Partition function of an Ising antiferromagnet on a 4×4 patch of the triangular lattice

Spins σ = ±1 on sites a to p have H = −ΣJσσ′ over 33 bonds.
J = −1: ab, ae, af, bc, bf, bg, cd, cg, ch, dh, ef, ei, ej, fg, fj, fk, gh, gk, gl, hl, ij, im, in, jk, jn, jo, kl, ko, kp, lp, mn, no, op
Bound ln Z at kT = 2.

Bounds are rounded outwards (lower ones down, upper ones up), and the gaps between them come from the printed numbers.

As a trial state, keep only the tree ab, bc, bf, cd, dh, ef, ei, gh, gk, hl, im, jk, lp, no, op. Correlations multiply along it, with t = tanh(1/2) = 0.4621, so the other bonds' J⟨σσ⟩ are: ae via bf, t³; af via b, −t²; bg via cdh, −t⁴; cg via dh, t³; ch via d, −t²; ej via fbcdhgk, −t⁸; fg via bcdh, t⁵; fj via bcdhgk, t⁷; fk via bcdhg, −t⁶; gl via h, −t²; ij via efbcdhgk, t⁹; in via efbcdhlpo, −t¹⁰; jn via kghlpo, t⁷; jo via kghlp, −t⁶; kl via gh, t³; ko via ghlp, t⁵; kp via ghl, −t⁴; mn via iefbcdhlpo, t¹¹. Gibbs–Bogoliubov adds (−3t² + 3t³ − 2t⁴ + 2t⁵ − 2t⁶ + 2t⁷ − t⁸ + t⁹ − t¹⁰ + t¹¹)/T to 16 ln 2 + 15 ln cosh(1/2), so ln Z ≥ 12.689. Retuning the tree's correlations gives 12.730, with hl moving most, to −0.35.

If a random tree contains each bond with probability ρ, then H is the mean of tree models with couplings J/ρ, and convexity bounds ln Z from above. With the three trees
af, bc, bf, dh, ej, fj, fk, gl, hl, ij, im, jo, kl, no, op
ab, bg, cd, cg, ch, ei, fg, gk, gl, ij, in, ko, lp, mn, no
ae, bg, cd, cg, ef, fg, gh, hl, im, in, jk, jn, jo, kl, kp
equally likely, ln Z ≤ 16 ln 2 + 7 ln cosh(3/2) + 8 ln cosh(3/4) ≤ 19.145. Over all 14,899,040 spanning trees, ρ is the effective resistance: it runs from 47/130 on fk to about 0.61 on cd. The unrounded values give 18.857.

Any n sites can hold Σρ ≤ n − 1, and within that limit the best ρ evens out |J|/ρ. Taking the densest part each time, and then contracting it, gives the bonds among a, b, c, e, f, g, h, i, j, k, l, n, o, p, with Σ|J| = 29 for 13 tree bonds; then cd, dh, im, mn, with Σ|J| = 4 for two tree bonds. So ln Z ≤ 16 ln 2 + 13 ln cosh(29/26) + 2 ln cosh(1) ≤ 18.774, whatever the signs.

Splitting Z by the relative signs of some spins merges them into one, which feels the sum of their fields. Each line bounds one branch's ln Z with its own best ρ, after any constant ΣJσσ′/T among the merged spins.
a = f: field −2b − 2e − g − j − k; −1/2 + 15 ln 2 + 12 ln cosh(7/6) + 2 ln cosh(1) ≤ 17.5577
a = −f: field g + j + k; 1/2 + 15 ln 2 + 14 ln cosh(1) ≤ 16.9702
a = f = k: field −2b − 2e − 2g − 2j − l − o − p; −1 + 14 ln 2 + 4 ln cosh(5/4) + 7 ln cosh(17/14) + 2 ln cosh(1) ≤ 16.354
a = f = −k: field −2b − 2e + l + o + p; 14 ln 2 + 11 ln cosh(23/22) + 2 ln cosh(1) ≤ 15.729
a = −f = k: field −l − o − p; 1 + 14 ln 2 + 10 ln cosh(9/10) + 3 ln cosh(5/6) ≤ 15.242
a = −f = −k: field 2g + 2j + l + o + p; 14 ln 2 + 5 ln cosh(11/10) + 8 ln cosh(1) ≤ 15.734
a = f = k = p: field −2b − 2e − 2g − 2j − 2l − 2o; −3/2 + 13 ln 2 + 6 ln cosh(4/3) + 4 ln cosh(5/4) + 2 ln cosh(1) ≤ 15.1657
a = f = k = −p: field −2b − 2e − 2g − 2j; −1/2 + 13 ln 2 + 4 ln cosh(5/4) + 8 ln cosh(1) ≤ 14.5242
a = f = −k = p: field −2b − 2e; 1/2 + 13 ln 2 + 2 ln cosh(1) + 10 ln cosh(9/10) ≤ 13.9768
a = f = −k = −p: field −2b − 2e + 2l + 2o; −1/2 + 13 ln 2 + 10 ln cosh(11/10) + 2 ln cosh(1) ≤ 14.4979
a = −f = k = p: field −2l − 2o; 1/2 + 13 ln 2 + 2 ln cosh(1) + 10 ln cosh(9/10) ≤ 13.9768
a = −f = k = −p: field 0; 3/2 + 13 ln 2 + 10 ln cosh(9/10) ≤ 14.1093
a = −f = −k = p: field 2g + 2j; 1/2 + 13 ln 2 + 2 ln cosh(1) + 10 ln cosh(9/10) ≤ 13.9768
a = −f = −k = −p: field 2g + 2j + 2l + 2o; −1/2 + 13 ln 2 + 4 ln cosh(5/4) + 8 ln cosh(1) ≤ 14.5242
The table sums Z over these branches and those of further splits, giving each its own retuned tree for the lower bound. The spins are picked greedily for the upper bound, in an untimed search. Gaps are relative to ln Z − 16 ln 2, which by enumeration is 2.658.
spins merged | ln Z ≥ | ln Z ≤ | gap | time
af | 12.884 | 18.000 | 192% | 0.2 s
afk | 13.047 | 17.231 | 157% | 0.3 s
afkp | 13.174 | 16.508 | 125% | 0.5 s
afkpg | 13.241 | 16.076 | 107% | 0.9 s
afkpgc | 13.364 | 15.456 | 79% | 2 s
afkpgch | 13.470 | 15.058 | 60% | 3 s
afkpgchj | 13.524 | 14.783 | 47% | 5 s

Of 18 rings of 3 bonds, all are frustrated; of 21 rings of 4 bonds, none is frustrated. Enumeration gives the levels −15 (×2), −13 (×136), −11 (×1082), −9 (×2744), … and ln Z = 13.748. Bethe's choice ρ = 1 gives 15.054, which the bounds already show to be too high. At other temperatures, without branching, ln Z is bounded as follows.
T | tree ≥ | exact | reweighted ≤
8 | 11.20 | 11.32 | 11.66
4 | 11.52 | 11.90 | 13.26
1 | 17.10 | 18.89 | 33.88
1/2 | 30.84 | 31.58 | 66.70